An angle-dependent inverse-square term in three dimensions

(a) In polar coordinates in three dimensions, let K = −∇² + 4r² + V(θ)/r² with V = −(1/4) cos θ − (1/4) cos²θ (ħ²/2m = 1). Decide whether K is bounded below on states with L_z = 1, and if so enclose its lowest energy E₀ there.
(b) As in (a), with V = −cos θ − (1/4) cos²θ.
(c) As in (a), with V = −4 cos θ − (1/4) cos²θ.

Bounds are rounded outwards (lower ones down, upper ones up). Gaps and percentages come from the rounded numbers as printed.

(a) Let Λ be the lowest level with L_z = 1 of the angular operator H = L² + V. The radial problem has Λ/r², so by Hardy's inequality K is bounded below in this sector if Λ > −1/4, and not if Λ < −1/4. Writing ψ = f(θ) sin θ e^(iϕ) turns H into −Δ + V on f, where Δf = f″ + 3f′ cot θ, with weight sin³θ, and V gains the constant 2. With c = cos θ ∈ [−1, 1] and the constant 2 included, V = −c²/4 − c/4 + 2.

For real W(θ), integrating ‖f′ + Wf‖² by parts gives H = A†A + U, with A = d/dθ + W and U = V + div W − W², where div W = W′ + 3W cot θ. As A†A ≥ 0, Λ ≥ inf U, and a number lies under U if the difference can be written with no negative term. With W = (bc + a) sin θ, U = b²c⁴ + 2abc³ + (a² − b² + 5b − 1/4)c² + (−2ab + 4a − 1/4)c − a² − b + 2, and inf U is largest near a = 0.0636 and b = 0.0500. For W = (c/20 + 19/300) sin θ,
  div W = c²/4 + 19c/75 − 1/20 and W² = −c⁴/400 − 19c³/3000 − 17c²/11250 + 19c/3000 + 361/90000
  U = c⁴/400 + 19c³/3000 + 17c²/11250 − 3c/1000 + 175139/90000
  U − 389/200 = (1/400)(c² + 19c/15 − 1/2)² + (c/6000 + 131/360000) ≥ 0
so Λ ≥ 389/200 = 1.945.

Take f = 1 + c/20 + c²/20, so that f′ = (−c/10 − 1/20) sin θ. Averaging over the normalized measure, ⟨cⁿ⁺²⟩/⟨cⁿ⟩ = (n + 1)/(n + 5) and odd moments vanish, so ⟨c²⟩ = 1/5, ⟨c⁴⟩ = 3/35 and ⟨c⁶⟩ = 1/21. Then
  norm = ⟨c⁴/400 + c³/200 + 41c²/400 + c/10 + 1⟩ = 3/14000 + 41/2000 + 1 = 1429/1400
  kinetic = ⟨−c⁴/100 − c³/100 + 3c²/400 + c/100 + 1/400⟩ = −3/3500 + 3/2000 + 1/400 = 11/3500
  potential = ⟨−c⁶/1600 − 3c⁵/1600 − 7c⁴/320 − 13c³/320 − 7c²/100 − c/20 + 2⟩ = −1/33600 − 3/1600 − 7/500 + 2 = 20833/10500
and Λ ≤ (11/3500 + 20833/10500)/(1429/1400) = 41732/21435 < 1.94691.

So K is bounded below in this sector. Its Friedrichs extension has E₀ = 4(1 + √(Λ + 1/4)), which increases with Λ: E₀ ≥ 4(1 + √(439/200)) = 4 + √878/5 > 9.92621 and E₀ ≤ 4(1 + √(188363/85740)) < 9.92879.

So 9.92621 ≤ E₀ ≤ 9.92879, a gap of 0.026% of E₀ itself. Numerically (uncertified) E₀ ≈ 9.928247. On the same scale the lower bound misses it by 0.021%, and the upper by 0.0055%.

(b) With c = cos θ ∈ [−1, 1] and the constant 2 included, V = −c²/4 − c + 2.

With W = a sin θ, U = (a² − 1/4)c² + (4a − 1)c + 2 − a², and inf U is largest near a = 0.250. For W = (1/4) sin θ,
  div W = c and W² = 1/16 − c²/16
  U = 31/16 − 3c²/16
  U − 7/4 = 3/16 − 3c²/16 = (3/16)(1 − c²) ≥ 0
so Λ ≥ 7/4 = 1.75.

Take f = 1 + c/4, so that f′ = −(1/4) sin θ. Averaging over the normalized measure, ⟨cⁿ⁺²⟩/⟨cⁿ⟩ = (n + 1)/(n + 5) and odd moments vanish, so ⟨c²⟩ = 1/5 and ⟨c⁴⟩ = 3/35. Then
  norm = ⟨c²/16 + c/2 + 1⟩ = 1/80 + 1 = 81/80
  kinetic = ⟨−c²/16 + 1/16⟩ = −1/80 + 1/16 = 1/20
  potential = ⟨−c⁴/64 − 3c³/16 − 5c²/8 + 2⟩ = −3/2240 − 1/8 + 2 = 4197/2240
and Λ ≤ (1/20 + 4197/2240)/(81/80) = 4309/2268 < 1.9000.

So K is bounded below in this sector. Its Friedrichs extension has E₀ = 4(1 + √(Λ + 1/4)), which increases with Λ: E₀ ≥ 4(1 + √2) = 4 + 4√2 > 9.6568 and E₀ ≤ 4(1 + √(1219/567)) = 4 + 4√8533/63 < 9.8651.

So 9.6568 ≤ E₀ ≤ 9.8651, a gap of 2.1% of E₀ itself. Numerically (uncertified) E₀ ≈ 9.86347. On the same scale the lower bound misses it by 2.1%, and the upper by 0.017%.

(c) With c = cos θ ∈ [−1, 1] and the constant 2 included, V = −c²/4 − 4c + 2.

With W = (bc + a) sin θ, U = b²c⁴ + 2abc³ + (a² − b² + 5b − 1/4)c² + (−2ab + 4a − 4)c − a² − b + 2, and inf U is largest near a = 0.946 and b = −0.0862. For W = (47/50 − 2c/25) sin θ,
  div W = −2c²/5 + 94c/25 + 2/25 and W² = −4c⁴/625 + 94c³/625 − 2193c²/2500 − 94c/625 + 2209/2500
  U = 4c⁴/625 − 94c³/625 + 142c²/625 − 56c/625 + 2991/2500
  U − 237/200 = (c − 1/4)²[(1 − c)(88/625 − 4c/625) + 181/21875] + (361/87500)(c − 27/38)² ≥ 0
so Λ ≥ 237/200 = 1.185.

Take f = 1 + c + 2c²/5, so that f′ = (−4c/5 − 1) sin θ. Averaging over the normalized measure, ⟨cⁿ⁺²⟩/⟨cⁿ⟩ = (n + 1)/(n + 5) and odd moments vanish, so ⟨c²⟩ = 1/5, ⟨c⁴⟩ = 3/35 and ⟨c⁶⟩ = 1/21. Then
  norm = ⟨4c⁴/25 + 4c³/5 + 9c²/5 + 2c + 1⟩ = 12/875 + 9/25 + 1 = 1202/875
  kinetic = ⟨−16c⁴/25 − 8c³/5 − 9c²/25 + 8c/5 + 1⟩ = −48/875 − 9/125 + 1 = 764/875
  potential = ⟨−c⁶/25 − 21c⁵/25 − 333c⁴/100 − 61c³/10 − 93c²/20 + 2⟩ = −1/525 − 999/3500 − 93/100 + 2 = 587/750
and Λ ≤ (764/875 + 587/750)/(1202/875) = 8693/7212 < 1.2054.

So K is bounded below in this sector. Its Friedrichs extension has E₀ = 4(1 + √(Λ + 1/4)), which increases with Λ: E₀ ≥ 4(1 + √(287/200)) = 4 + √574/5 > 8.7916 and E₀ ≤ 4(1 + √(2624/1803)) < 8.8256.

So 8.7916 ≤ E₀ ≤ 8.8256, a gap of 0.39% of E₀ itself. Numerically (uncertified) E₀ ≈ 8.82304. On the same scale the lower bound misses it by 0.36%, and the upper by 0.029%.